Closed-walk bounds for the Kitaev model on a partly bond-decorated square-octagon lattice, K = (2, 3)

Spins 1/2, with their three Pauli matrices Γ, sit on the infinite square-octagon lattice with an extra site on each bond of one kind. Its 2D cell has six sites (A1 to A4, B1, B2), and B2(−1,0) is B2 shifted by (−1,0) cells. Each cell's eight bonds form two symmetry classes:
class 1, K₁ = 2: A1–A2, A1–A3, A2–A4, A3–A4 (original bonds, making squares)
class 2, K₂ = 3: A1–B1, A2–B2, A3–B2(−1,0), A4–B1(0,1) (making three-site paths)
A site uses a different Γ for each of its bonds in H = Σ K ΓᵢΓⱼ. Bound the ground-state energy per site, e, without assuming a flux sector.

Bounds are rounded outwards (lower ones down, upper ones up), and any percentage after “over” down. Gaps come from the printed bounds.

Kitaev's mapping turns H into free Majorana fermions with conserved bond signs uᵢⱼ = −uⱼᵢ = ±1. For the best signs, e = −⟨|ε|⟩/2, averaged over the eigenvalues ε of Mᵢⱼ = iKuᵢⱼ. Row sums show |ε| ≤ 7. The moments μₙ = ⟨εⁿ⟩ count closed walks, and odd loops cancel against their reverses. Let w₁ be the mean product of iu around these loops, from −1 (π flux) to 1:
w₁: A1–A2–A4–A3, one square a cell
With ΣK² = 17 at A1 and 18 at B1,
  μ₂ = 52/3
  μ₄ = 472 + (64/3)w₁
  μ₆ = 44032/3 + 1664w₁
  μ₈ = 489312 + (284416/3)w₁

Cauchy–Schwarz gives e ≥ −√μ₂/2 ≥ −2.0817. An even polynomial that touches t = |ε| from above at 5/2 and 11/2 uses more:
  940775 + 242124t² − 5552t⁴ + 64t⁶ − 901120t = (2t − 5)²(2t − 11)²(311 + 64t + 4t²) ≥ 0.
Averaging gives 901120⟨|ε|⟩ ≤ 10369189/3 − (35840/3)w₁, which is at most 3468343, at w₁ = −1. So e ≥ −3468343/1802240 > −1.9245.

For a trial sector, take u = 1 along each bond as listed, but −1 on A2–A4, repeated in every cell. Then w₁ = −1, and this sector has μ₄ = 1352/3 and μ₆ = 39040/3. Hölder's inequality gives e ≤ −√(μ₂³/μ₄)/2 ≤ −1.6996, and polynomials under |ε| of degree 8, 12, 16, 20 and 60 give −1.8115, −1.8558, −1.8719, −1.8776 and −1.8858. An uncertified band sum is −1.8864.

Any even polynomial above |ε| on [0, 7] bounds e from below once every loop is given its worst flux. A linear program picks one of each degree, and Sturm's theorem checks it. The last two columns describe the uncertified optimum, and like the gap they use the loop relations.
degree | loop types | e ≥ | with loop relations | relative gap to −1.8858 | touches at t | w₁
2 | 0 | −2.0817 | −2.0817 | 10% | 4.2 | –
4 | 1 | −1.9990 | −1.9990 | 6.0% | 3.5, 7.0 | −1
6 | 1 | −1.9230 | −1.9230 | 2.0% | 2.2, 5.4 | −1
8 | 1 | −1.9128 | −1.9128 | 1.4% | 2.0, 5.3, 7.0 | −1
10 | 1 | −1.8954 | −1.8954 | 0.51% | 1.5, 4.2, 5.7 | −1
12 | 3 | −1.8954 | −1.8940 | 0.43% | 1.5, 4.1, 5.7, 7.0 | −1
14 | 4 | −1.8916 | −1.8916 | 0.31% | 1.4, 3.6, 4.8, 5.7 | −0.99
16 | 6 | −1.8910 | −1.8910 | 0.28% | 1.3, 3.3, 4.5, 5.7, 7.0 | −1
18 | 8 | −1.8901 | −1.8896 | 0.20% | 1.2, 2.7, 4.2, 5.6, 5.9 | −0.99
20 | 15 | −1.8898 | −1.8891 | 0.17% | 1.2, 2.4, 4.1, 5.2, 5.8, 7.0 | −1
The 158 loop relations at degree 20 are the linear inequalities that follow when two loops' signs fix that of a third.

The best lower bound is the table's entry for degree 20 with loop relations, from a separate polynomial that isn't printed. So −1.8891 ≤ e ≤ −1.8858. At degree 20 with the loop relations, w₁ ≥ −0.79 would force e ≥ −1.8856, so over 89% of those squares have π flux.